Exact dimer ground states of a spin-1 chain with two dimers per cell

Each cell n ∈ ℤ has spins aₙ, bₙ, cₙ and dₙ of length 1 (ħ = 1), in that order. With Tₙ = aₙ + bₙ and Uₙ = cₙ + dₙ,

H = D + λV, D = Σₙ [0.5 Tₙ² + 0.5 Uₙ²], V = Σₙ [cₙ·Tₙ + aₙ₊₁·Tₙ + aₙ₊₁·Uₙ].

Singlets on these dimers have energy 0. Bracket the range −λ₋ ≤ λ ≤ λ₊ in which no state is lower.

Bounds are rounded outwards (lower ones down, upper ones up), but values after ≈ are rounded to the nearest. Percentages come from the printed bounds.

If C is a spin, or a sum of spins, outside a dimer of total spin T, and has length at most ℓ, then −r T²/2 ≤ C·T ≤ ℓ T²/2, with r = 1 for ℓ = ½ and ℓ + 1 otherwise, the triplet being the worst case. H ≥ 0 as long as each dimer's term in D pays for its terms in λV.

For λ > 0, the terms of V, grouped by dimer, obey (cₙ + aₙ₊₁)·Tₙ ≥ −3 Tₙ²/2 and aₙ₊₁·Uₙ ≥ −2 Uₙ²/2, so λ₊ ≥ 1/3. H is also the sum of the translates of

(5/12) T₁² + (1/12) T₂² + 0.5 U₁² + λ[c₁·T₁ + a₂·T₁ + a₂·U₁],

which on a₁…b₂ first turns negative at |λ| = 0.5809 for total spin 0, 0.4206 for 1, 0.5894 for 2 and 0.9376 for 3 (and no sooner for any other), so λ₊ ≥ 0.42.

Any state with ⟨λV⟩ < 0 wins once |λ| > ⟨D⟩/|⟨V⟩|. Trial states that gained little or nothing are left out. As a product state that repeats every two cells, couple b₁ + d₁ (spin 2) with c₁ to total spin 1, pointing up, so that, for example, ⟨b₁·c₁⟩ = −3/2, ⟨bᶻ₁⟩ = 3/4 and ⟨cᶻ₁⟩ = −1/2; likewise b₂ + d₂ with c₂, pointing down; point a₁ up and a₂ down. Per cell this has ⟨D⟩ = 13/4 and ⟨V⟩ = −4, so λ₊ ≤ 13/16 ≈ 0.8125. The best state of a finite run, with singlets elsewhere, gives λ₊ ≤ 0.6450 on a₁…b₂ (total spin 1) and 0.6062 on a₁…d₂ (1). Matrix-product states of bond dimension χ give λ₊ ≤ 1.0366/1.9663 ≤ 0.5272 (χ = 8), 0.8780/1.7184 ≤ 0.511 (χ = 16) and 0.8835/1.7405 ≤ 0.5077 (χ = 32). Sharing each term among its copies in a cluster, equally or optimally, gives these lower bounds on λ₊:

best cluster tried of each length | equal shares | optimized | short of 0.5077 by | time
a₁…a₂ | 0.394 | 0.394 | 22% | 0.03 s
a₁…b₂ | 0.370 | 0.420 | 17% | 0.07 s
a₁…c₂ | 0.394 | 0.420 | 17% | 0.3 s
a₁…d₂ | 0.406 | 0.442 | 13% | 2 s

So 0.442 ≤ λ₊ ≤ 0.5077. The lower bound comes from the row a₁…d₂, and the upper from the state with χ = 32, by separate certificates that are not printed.

For λ < 0, the terms of −V, grouped by dimer, obey −(cₙ + aₙ₊₁)·Tₙ ≥ −2 Tₙ²/2 and −aₙ₊₁·Uₙ ≥ −Uₙ²/2, so λ₋ ≥ 1/2. H is also the sum of the translates of

0.5 T₁² + 0.5 U₁² + λ[c₁·T₁ + a₂·T₁ + a₂·U₁],

which on a₁…a₂ first turns negative at |λ| = 0.6524 for total spin 2, 0.7427 for 3, 0.8835 for 4 and 1.0000 for 5 (and no sooner for any other), so λ₋ ≥ 0.652.

As a product state that repeats every cell, couple b₁ + c₁ (spin 2) with d₁ to total spin 1, pointing up, so that, for example, ⟨b₁·d₁⟩ = −3/2, ⟨bᶻ₁⟩ = 3/4 and ⟨dᶻ₁⟩ = −1/2; point a₁ up. Per cell this has ⟨D⟩ = 13/4 and ⟨V⟩ = 15/4, so λ₋ ≤ 13/15 ≈ 0.8667. Finite runs give λ₋ ≤ 0.8343 on a₁…b₂ (total spin 1) and 0.7919 on a₁…d₂ (1). Matrix-product states give λ₋ ≤ 1.4039/1.8912 ≤ 0.7424 (χ = 8), 0.8249/1.1671 ≤ 0.7068 (χ = 16) and 0.8173/1.1595 ≤ 0.7049 (χ = 32). Clusters give these lower bounds on λ₋:

best cluster tried of each length | equal shares | optimized | short of 0.7049 by | time
a₁…a₂ | 0.652 | 0.652 | 7.5% | 0.03 s
d₁…a₃ | 0.652 | 0.652 | 7.5% | 0.04 s
c₁…a₃ | 0.607 | 0.652 | 7.5% | 0.2 s
a₁…d₂ | 0.530 | 0.664 | 5.8% | 2 s

So 0.664 ≤ λ₋ ≤ 0.7049. The lower bound comes from the row a₁…d₂, and the upper from the state with χ = 32, by separate certificates that are not printed.